Ground-state phase diagram of the Ising model on the AlB₂-type lattice

The infinite AlB₂-type lattice consists of the integer points (x, y, z) with z even and x − y divisible by 3 (type A), or z odd and x − y not divisible by 3 (type B), with metric R² = 2x² + 2xy + 2y² + z². Each site has a spin σ = ±1, and H = Σ J σᵢσⱼ, counting each pair once, with couplings labelled by symmetry class.

class | R² | example | pairs per site
1 | 2 | (1,0,1) to (0,1,1), B–B | 1
2 | 3 | (0,0,0) to (1,0,1), A–B | 4
3 | 4 | (1,0,−1) to (1,0,1), B–B | 2/3
4 | 6 | (0,1,−1) to (1,0,1), B–B, Δz = ±2 | 2

Bound the ground-state energy per site, E₀, for all real J₁, J₂, J₃ and J₄.

With spatial averages C = ⟨σᵢσⱼ⟩, the energy per site is E = J₁C₁ + 4J₂C₂ + (2/3)J₃C₃ + 2J₄C₄. An inequality that holds in every state of a small cluster can be averaged over all the cluster's symmetry images. That makes it a linear constraint on these moments in any configuration, periodic or not. Below, a, b, c, … are the values on a cluster's sites, in order, and brackets give the classes of their pairs.

On the right triangle a (1,0,−1), b (1,0,1), c (0,1,1) [bc in class 1; ab in 3; ac in 4], ⟨(a−b+c)²⟩ = 3 − 2C₁ − 2C₃ + 2C₄ ≥ 1, as the sum is odd, so L₁ = 1 − C₁ − C₃ + C₄ ≥ 0.
On the sites of L₁, (a+b−c)² ≥ 1 gives L₂ = 1 − C₁ + C₃ − C₄ ≥ 0.
On the right triangle a (0,1,−1), b (0,0,0), c (1,0,1) [ab, bc in 2; ac in 4], (a−b+c)² ≥ 1 gives L₃ = 1 − 2C₂ + C₄ ≥ 0.
On (1,0,−1), (0,0,0), (1,0,1) [ab, bc in 2; ac in 3], (a−b+c)² ≥ 1 gives L₄ = 1 − 2C₂ + C₃ ≥ 0.
On the sites of L₃, (a+b+c)² ≥ 1 gives L₅ = 1 + 2C₂ + C₄ ≥ 0.
On the sites of L₄, (a+b+c)² ≥ 1 gives L₆ = 1 + 2C₂ + C₃ ≥ 0.
On (0,0,0), (1,0,1), (0,1,1) [bc in 1; ab, ac in 2], (b+c−a)² ≥ 1 gives L₇ = 1 + C₁ − 2C₂ ≥ 0.
On the sites of L₁, (b+c−a)² ≥ 1 gives L₈ = 1 + C₁ − C₃ − C₄ ≥ 0.
On the sites of L₇, (a+b+c)² ≥ 1 gives L₉ = 1 + C₁ + 2C₂ ≥ 0.
On a (1,0,−1), b (0,1,−1), c (0,0,0), d (1,0,1), e (0,1,1) [ab, de in 1; ac, bc, cd, ce in 2; ad, be in 3; ae, bd in 4], ⟨(a+b−c+d+e)²⟩ = 5 + 4C₁ − 8C₂ + 4C₃ + 4C₄ ≥ 1, so L₁₀ = 1 + C₁ − 2C₂ + C₃ + C₄ ≥ 0.
On the sites of L₁₀, ⟨(a+b+c+d+e)²⟩ = 5 + 4C₁ + 8C₂ + 4C₃ + 4C₄ ≥ 1, so L₁₁ = 1 + C₁ + 2C₂ + C₃ + C₄ ≥ 0.

These enclose a polytope with 7 vertices. As E is linear, its least value at a vertex bounds E₀ from below.

vertex | k with Lₖ = 0 | C₁ | C₂ | C₃ | C₄ | E
I | 1, 2, 3, 4, 7, 8 | 1 | 1 | 1 | 1 | (3J₁ + 12J₂ + 2J₃ + 6J₄)/3
II | 1, 2, 5, 6, 8, 9 | 1 | −1 | 1 | 1 | (3J₁ − 12J₂ + 2J₃ + 6J₄)/3
III | 1, 3, 5, 7, 8, 9, 10, 11 | −1 | 0 | 1 | −1 | (2J₃ − 3J₁ − 6J₄)/3
IV | 1, 2, 3, 4, 5, 6, 10, 11 | 1 | 0 | −1 | −1 | (3J₁ − 2J₃ − 6J₄)/3
V | 3, 4, 7, 10 | 0 | 1/2 | 0 | 0 | 2J₂
VI | 5, 6, 9, 11 | 0 | −1/2 | 0 | 0 | −2J₂
VII | 2, 4, 6, 7, 8, 9, 10, 11 | −1 | 0 | −1 | 1 | (6J₄ − 3J₁ − 2J₃)/3

Periodic structures realize these:
I: σ = +1 everywhere.
II: σ = −1 on type A and σ = +1 on type B.
III: σ = −1 only where x − y ≡ 1 mod 3 (3-site cell).
IV: σ = −1 only where z ≡ 1 mod 4 (6-site cell).
V: σ = +1 only where 4x − 4y + 3z ≡ 5 mod 12 (6-site cell).
VI: σ = −1 only where 4x − 4y + 3z ≡ 1, 5, 7 mod 12 (6-site cell).
VII: σ = +1 only where 4x − 4y + 3z ≡ 1, 11 mod 12 (6-site cell).

As all 7 are realized, the bound is always exact. A realized vertex is a ground state wherever no adjacent vertex (in brackets) is lower, for example:
V: 3J₁ + 6J₂ + 2J₃ + 6J₄ ≥ 0 (I), 2J₃ ≥ 3J₁ + 6J₂ + 6J₄ (III), 3J₁ ≥ 6J₂ + 2J₃ + 6J₄ (IV), 6J₄ ≥ 3J₁ + 6J₂ + 2J₃ (VII).
VI: 3J₁ + 2J₃ + 6J₄ ≥ 6J₂ (II), 6J₂ + 2J₃ ≥ 3J₁ + 6J₄ (III), 3J₁ + 6J₂ ≥ 2J₃ + 6J₄ (IV), 6J₂ + 6J₄ ≥ 3J₁ + 2J₃ (VII).
VII: 3J₁ + 6J₂ + 2J₃ ≥ 0 (I), 3J₁ + 2J₃ ≥ 6J₂ (II), J₃ ≥ 3J₄ (III), J₁ ≥ 2J₄ (IV), 3J₁ + 6J₂ + 2J₃ ≥ 6J₄ (V), 3J₁ + 2J₃ ≥ 6J₂ + 6J₄ (VI).

The last table starts from the box in which each moment has its own range, and admits the Lₖ by cluster size. It counts the region's vertices and those that a structure realizes. The searches whose results were kept took 0.5 s.

inequalities | vertices | realized | relative volume
none | 16 | 2 | 9.60
up to 3 sites | 6 | 5 | 1.20
up to 5 sites | 7 | 7 | 1.00